The second electron miniband of a nonpolar ZnO/MgZnO superlattice with six layers in 9.5 nm

At zero in-plane momentum, an electron's envelope u(z) has H = −(d/dz) p (d/dz) + V, with p = (38.1/m) meV nm² for a relative mass m. These model layers repeat without end:

layer | material | d (nm) | V (meV) | m
1 | Mg0.3Zn0.7O | 0.5 | 420 | 0.3
2 | ZnO | 3 | 0 | 0.24
3 | Mg0.3Zn0.7O | 1.2 | 420 | 0.3
4 | Mg0.1Zn0.9O | 2 | 140 | 0.26
5 | Mg0.3Zn0.7O | 0.8 | 420 | 0.3
6 | Mg0.1Zn0.9O | 2 | 140 | 0.26

Enclose miniband 2 for all Bloch vectors, in meV.

All bounds are rounded outwards (lower ones down, upper ones up). Widths, gaps and percentages come from the printed bounds.

A free (Neumann) cut lets u jump, so it can only lower the levels. A hard (Dirichlet) one forces u = 0, and can only raise them. Neither leaves any dependence on the Bloch vector. Cutting all six interfaces leaves boxes with levels V + p(jπ/d)², from j = 0 if free and j = 1 if hard. Here p ≈ 127.0, 158.8, 127.0, 146.54, 127.0, 146.54 and pπ²/d² ≈ 5014, 174.1, 870.4, 361.6, 1958, 361.6. Rounded outwards, the free levels start 0, 140, 140 and the hard ones 175, 502, 502.

Cutting through the middles of layers 1, 3 and 5 leaves three wells.

between layers | lowest free levels ≥ | lowest hard levels ≤
1 and 3 | 56.3, 249.8 | 106.4, 426.7
3 and 5 | 213.7 | 304.6, 799.6
5 and 1 | 197.6, 468.6 | 340.4

Sorted, these put miniband 2 in [197.6, 304.6] and miniband 3 above 213.7, which doesn't separate them.

Each level is certified by a count. A layer's solution with end values u and w gives ⟨H − E⟩ = a(u² + w²) − 2buw, where q = √(|E − V|/p), a = pq cot qd and b = pq/sin qd (hyperbolic if E < V). Adding these forms gives an exact Schur complement, a cyclic matrix in which neighbouring interfaces couple by −b (the last by +b if u is antiperiodic). So the levels below E number Σ ⌊qd/π⌋, over layers with E > V, plus that matrix's negative pivots (Wittrick–Williams).

By Floquet theory the bottom of miniband 2 is the second antiperiodic level. At E = 214.8, with p and q unrounded in the later columns:

layer | E − V | q | qd | a | b
1 | −205.2 | 1.2711 | 0.636 | 287.31 | 237.67
2 | 214.8 | 1.1632 | 3.490 | 508.95 | −541.42
3 | −205.2 | 1.2711 | 1.525 | 177.47 | 73.73
4 | 74.8 | 0.7145 | 1.429 | 14.96 | 105.76
5 | −205.2 | 1.2711 | 1.017 | 210.03 | 134.37
6 | 74.8 | 0.7145 | 1.429 | 14.96 | 105.76

From the interface before layer 1, the diagonal is 302.27, 796.26, 686.42, 192.43, 224.99, 224.99 and the corner entry 105.76. These rounded entries have pivots 302, 609, 205, 166, 158, 0.62, of the same signs as the exact ones, so the count is 1 + 0 = 1 and the bottom is above 214.8.

The top of miniband 2 is the second periodic level. At E = 227.8:

layer | E − V | q | qd | a | b
1 | −192.2 | 1.2302 | 0.615 | 285.253 | 238.663
2 | 227.8 | 1.1979 | 3.594 | 391.570 | −435.305
3 | −192.2 | 1.2302 | 1.476 | 173.448 | 75.331
4 | 87.8 | 0.7741 | 1.548 | 2.574 | 113.458
5 | −192.2 | 1.2302 | 0.984 | 206.972 | 135.750
6 | 87.8 | 0.7741 | 1.548 | 2.574 | 113.458

From the interface before layer 1, the diagonal is 287.827, 676.823, 565.018, 176.022, 209.546, 209.546 and the corner entry −113.458. These rounded entries have pivots 288, 479, 169, 143, 119, −0.29, of the same signs as the exact ones, so the count is 1 + 1 = 2 and the top is below 227.8.

Bisecting on the same count gives the levels for each choice of cut:

cut at | bottom ≥ | top ≤ | excess over the last row's width | time
every interface | 140 | 502 | 2713% | –
every barrier | 197.6 | 304.6 | 731% | 0.3 s
middle of layer 1 only | 205.5 | 235.0 | 129% | 87 ms on average
middle of layer 2 only | 80 | 249 | 1213% | –
middle of layer 3 only | 214.40 | 227.82 | 4.3% | –
middle of layer 4 only | 212.6 | 234.9 | 73% | –
middle of layer 5 only | 214.6 | 246.0 | 144% | –
middle of layer 6 only | 214.0 | 244.0 | 133% | –
no cut | 214.88 | 227.75 | – | 84 ms

The free cut in layer 1 loses about 9.4 at the bottom. Adding γu² just after it and subtracting γu² just before it changes nothing in the uncut crystal, but makes the bound 212.29 at γ = −33, 214.88 at γ = −65 and 195.58 at γ = −130 meV nm. These γ are chosen from the uncut crystal's edge state, as about half, once and twice its p(du/dz)/u ≈ −65.2 there.

With no cut, the bottom is also at most 214.89 and the top at least 227.74, so the width lies in [12.85, 12.87]. Miniband 1 ends in [77.77, 77.78], so the gap below lies in [137.10, 137.12]. Miniband 3 starts in [248.65, 248.66], so the gap above lies in [20.90, 20.92].